Local energies of the spin-1 XXZ chain

Each site n ∈ ℤ has a spin Sₙ of length 1 (ħ = 1), and

H = Σₙ [SˣₙSˣₙ₊₁ + SʸₙSʸₙ₊₁ + 2 SᶻₙSᶻₙ₊₁].

Bound the ground-state energy per site, e, by Barta's inequality with Jastrow functions.

Bounds are rounded outwards (lower ones down, upper ones and ⟨H⟩ up), but a fraction's decimal after ≈ is rounded to the nearest. Gaps come from the printed bounds.

Turning S₁, S₃, … by π about z leaves no positive off-diagonal element. The ground state is then nonnegative, so for any ψ > 0, e is an average of the local energy Hψ/ψ per site over configurations, and at least its minimum. For spins of length s and z component m, put ψ = φ Π √binomial(2s, s + m). A step from m to m ± 1 then contributes s ∓ m in place of a square root. In patterns, +, 0 and − are m = 1, 0 and −1.

For φ = 1 the local energy is 2 on the repeated pattern +, −1 on 0, −4 on +−, 0 on ++0, −2 on ++− and −2.5 on +0+−, and a search of all patterns finds nothing lower than −4.

For φ = Πₙ u^((Sᶻₙ)²), lowering Sᶻₙ and raising Sᶻₙ₊₁ multiplies φ by u^(−2Sᶻₙ + 2Sᶻₙ₊₁ + 2) (with the values before the move).

pattern | local energy | at u = 5/3
+ | 2 | 2.0000
0 | −u² | −2.7778
+0 | −1 | −1.0000
+− | −2 − 2u⁻² | −2.7200
+000 | −0.5 − 0.5u² | −1.8889

Each piece of the local energy depends on at most two consecutive spins, so a configuration is a path through overlapping words, and the lowest is a cycle. The table shows a few, including the lowest from a search of them all, the pattern 0, so e ≥ −25/9 ≈ −2.7778. In units of 1/225, the pieces that depend on a word's last spin and on none later add up to 450 on ++, −225 on +0, −612 on +−, −225 on 0+, −625 on 00, −225 on 0−, −612 on −+, −225 on −0, 450 on −−. Each is at least −625.

For φ = Πₙ u^(SᶻₙSᶻₙ₊₁), lowering Sᶻₙ and raising Sᶻₙ₊₁ multiplies φ by u^(−Sᶻₙ₋₁ + Sᶻₙ − Sᶻₙ₊₁ + Sᶻₙ₊₂ − 1).

pattern | local energy | at u = 1/2
+ | 2 | 2.0000
0 | −u⁻¹ | −2.0000
+0 | −u | −0.5000
+− | −2 − 2u³ | −2.2500
+00− | −0.5 − 0.125u⁻³ − 1.125u | −2.0625
++0−−0 | 2/3 − (2/3)u⁻² | −2.0000
+00−00 | −2/3 − (1/6)(u⁻³ + u) | −2.0833

With words of four spins, the search finds no cycle below the pattern +−, so e ≥ −2.25.

For φ = Πₙ u^((Sᶻₙ)²) v^(SᶻₙSᶻₙ₊₁) w^(SᶻₙSᶻₙ₊₂), lowering Sᶻₙ and raising Sᶻₙ₊₁ multiplies φ by u^(−2Sᶻₙ + 2Sᶻₙ₊₁ + 2) v^(−Sᶻₙ₋₁ + Sᶻₙ − Sᶻₙ₊₁ + Sᶻₙ₊₂ − 1) w^(−Sᶻₙ₋₂ + Sᶻₙ₋₁ − Sᶻₙ₊₂ + Sᶻₙ₊₃).

pattern | local energy | at u = 14/11, v = 7/9, w = 9/7
+ | 2 | 2.0000
0 | −u²v⁻¹ | −2.0826
+0 | −vw⁻² | −0.4705
+− | −2 − 2u⁻²v³w⁻⁴ | −2.2126
++−− | −u⁻²v⁻¹w⁴ | −2.1690
+00− | −0.5 − 0.5(u⁻²v + vw⁻²) − 0.125(u²v⁻³w⁴ + u²vw⁻⁴) | −2.2089

With words of six spins, the search finds no cycle below the pattern +−, so e ≥ −2.2126.

A matrix-product state of bond dimension 32 gives e ≤ −2.1723. Each row below optimizes one factor for every product of z components of its type and of even degree. The factors printed above were simplified, so a row of the same type can do better. A gap is the distance to −2.1723 as a fraction of |e| ≈ 2.1723.

products | factors | e ≥ | gap | some lowest patterns | ⟨H⟩ in ψ | time
one site | 1 | −2.733 | 26% | 0, +− | −0.784 | 0.01 s
pairs, distance ≤ 1 | 2 | −2.226 | 2.5% | +−, ++0−−0, +00−00 | −1.814 | 0.01 s
pairs, distance ≤ 2 | 3 | −2.212 | 1.8% | +−, +−00 | −1.533 | 0.02 s
pairs, distance ≤ 3 | 4 | −2.198 | 1.2% | +−, ++−−+−, ++0−−00 | −1.900 | 0.07 s
pairs, distance ≤ 4 | 5 | −2.196 | 1.1% | +−, ++−−, ++−−+− | not computed | 0.4 s
degree ≤ 4, distance ≤ 2 | 8 | −2.209 | 1.7% | 0, +−, ++−− | −1.588 | 0.03 s
degree ≤ 4, distance ≤ 3 | 17 | −2.1812 | 0.41% | +−, +++−−−, ++−+−− | −2.019 | 0.4 s

So local energies and that state give −2.1812 ≤ e ≤ −2.1723. The lower bound comes from the optimized factors of the row “degree ≤ 4, distance ≤ 3”, by a separate certificate that is not printed. For comparison, locally translation-invariant density matrices on five spins give e ≥ −2.1798 (0.3 s), a gap of 0.0075, which is 1.2 times narrower than the 0.0089 of local energies. Altogether, with those density matrices, −2.1798 ≤ e ≤ −2.1723.